How much charge puts NH⁷⁺'s 4fφ level at −225/128?

An electron in ℝ³ has H = −½Δ − λ(7/r_A + 1/r_B) in atomic units, with A and B fixed 0.8 apart. 4fφ is the lowest level with axial angular momentum 3. We enclose the coupling λ at which its energy is −225/128.

Bounds are rounded outwards (lower ones down, upper ones up), and the denominator ⟨P·WP⟩ is rounded down. Gaps come from the printed bounds.

Put ξ = (r_A+r_B)/0.8, η = (r_B−r_A)/0.8 and ψ = (x+iy)³e^(−0.75ξ)P(ξ,η), with AB along z. Times 2r_Ar_B, the equation becomes LP = λWP, with W = 6.4ξ + 4.8η ≥ 1.6 and
LP = −(ξ²−1)(P_ξξ − 1.5P_ξ) − 8ξ(P_ξ − 0.75P) − (1−η²)(P_ηη − 0.5625P) + 8ηP_η.
L is symmetric for the weight [(ξ²−1)(1−η²)]³e^(−1.5ξ), under which ξ and η are independent, with ⟨ξ⟩ = 2147/435, ⟨ξ²⟩ = 35657/1305, ⟨η²⟩ = 1/9, ⟨η⁴⟩ = 1/33, ⟨η⁶⟩ = 5/429 and ⟨η⁸⟩ = 7/1287.

λ is the lowest eigenvalue of this problem, and Temple's bound needs a floor ρ under the second. The values of 1/λ are the eigenvalues of the attraction relative to −½Δ + 225/128. For one charge Z they are (8/15)Z times 1/4 (once), 1/5, 1/6, …, from hydrogen's levels at m = 3. By Weyl's inequality, the sum's second is at most A's second plus B's first. So 1/λ₂ ≤ (56/15)(1/5) + (8/15)(1/4), and ρ = 25/22 will do. Adding the two top ones already gives λ ≥ 15/16.

L acts as
L(1) = 0.5625 + 6ξ − 0.5625η²,
L(η) = 8.5625η + 6ξη − 0.5625η³,
L(η²) = −2 + 18.5625η² + 6ξη² − 0.5625η⁴,
so P = 5 + 3η + η² has LP = 0.8125 + 30ξ + 25.6875η + 18ξη + 15.75η² + 6ξη² − 1.6875η³ − 0.5625η⁴ and WP = 32ξ + 24η + 19.2ξη + 14.4η² + 6.4ξη² + 4.8η³.
Then ⟨P·LP⟩/⟨P·WP⟩ ≈ 825.4576/874.2169, the mean, is between 0.94422 and 0.94423, so λ ≤ 0.94423. The residual f = LP − 0.94WP is
0.8125 − 0.08ξ + 3.1275η − 0.048ξη + 2.214η² − 0.016ξη² − 6.1995η³ − 0.5625η⁴.
Averaged over η, f² is about 1.513 − 0.1868ξ + 0.006948ξ², and its exact coefficients give ⟨f²⟩ ≤ 0.782. The variance is at most ⟨f²/W⟩/⟨P·WP⟩, and W ≥ 1.6 puts that under 0.782/(1.6×874.2169) ≤ 0.000560. Temple's bound, mean − variance/(ρ − mean), is λ ≥ 0.94422 − 0.000560/(25/22 − 0.94423) ≥ 0.9413.

Goerisch's device recovers what W ≥ 1.6 wastes: for any polynomial w, ⟨f²/W⟩ ≤ 2⟨fw⟩ − ⟨Ww²⟩ + ⟨(f−Ww)²⟩/1.6. From 0.489 at w = 0, the best w of degrees (0,1) in ξ and η gives 0.217 (λ ≥ 0.94292), (1,2) gives 0.127 (λ ≥ 0.94346), (1,4) gives 0.0457 (λ ≥ 0.94394), (2,6) gives 0.0332 (λ ≥ 0.94402) and (4,8) gives 0.0296 (λ ≥ 0.94404).

At w = 0, dropping any term but the 5 from 5 + 3η + η² leaves [0.667, 0.954] without 3η and [0.921, 0.945] without η².

Lehmann's method maximizes Temple's bound over all P of given degrees in ξ and η, still with ρ = 25/22. The small w has the same degrees as P, and the large w, which the gap refers to, one more in ξ and two more in η. Each row raises whichever degree turns out to help more.
degrees | λ ≥ (small w) | λ ≥ (large w) | λ ≤ | gap/λ | time
(0,0) | 0.699 | 0.932 | 0.954 | 2.3% | 2 ms
(0,1) | 0.9328 | 0.9432 | 0.9445 | 0.14% | 3 ms
(0,2) | 0.94338 | 0.94406 | 0.94422 | 0.017% | 4 ms
(1,2) | 0.943945 | 0.944147 | 0.944194 | 0.0050% | 10 ms
(1,3) | 0.944107 | 0.944165 | 0.944190 | 0.0026% | 20 ms
(2,3) | 0.9441665 | 0.9441814 | 0.9441879 | 0.00069% | 50 ms
(3,3) | 0.9441795 | 0.9441855 | 0.9441877 | 0.00023% | 80 ms
(4,3) | 0.94418294 | 0.94418671 | 0.94418762 | 9.6×10⁻⁵% | 0.1 s
(5,3) | 0.94418395 | 0.94418710 | 0.94418761 | 5.4×10⁻⁵% | 0.2 s

By scaling, charges 7 and 1 at the distance 0.8λ have the energy (−225/128)/λ². By the virial theorem, distance times energy falls as they part, so NH⁷⁺ at 0.8 has 4fφ below (−225/128)/0.944188 ≤ −1.861.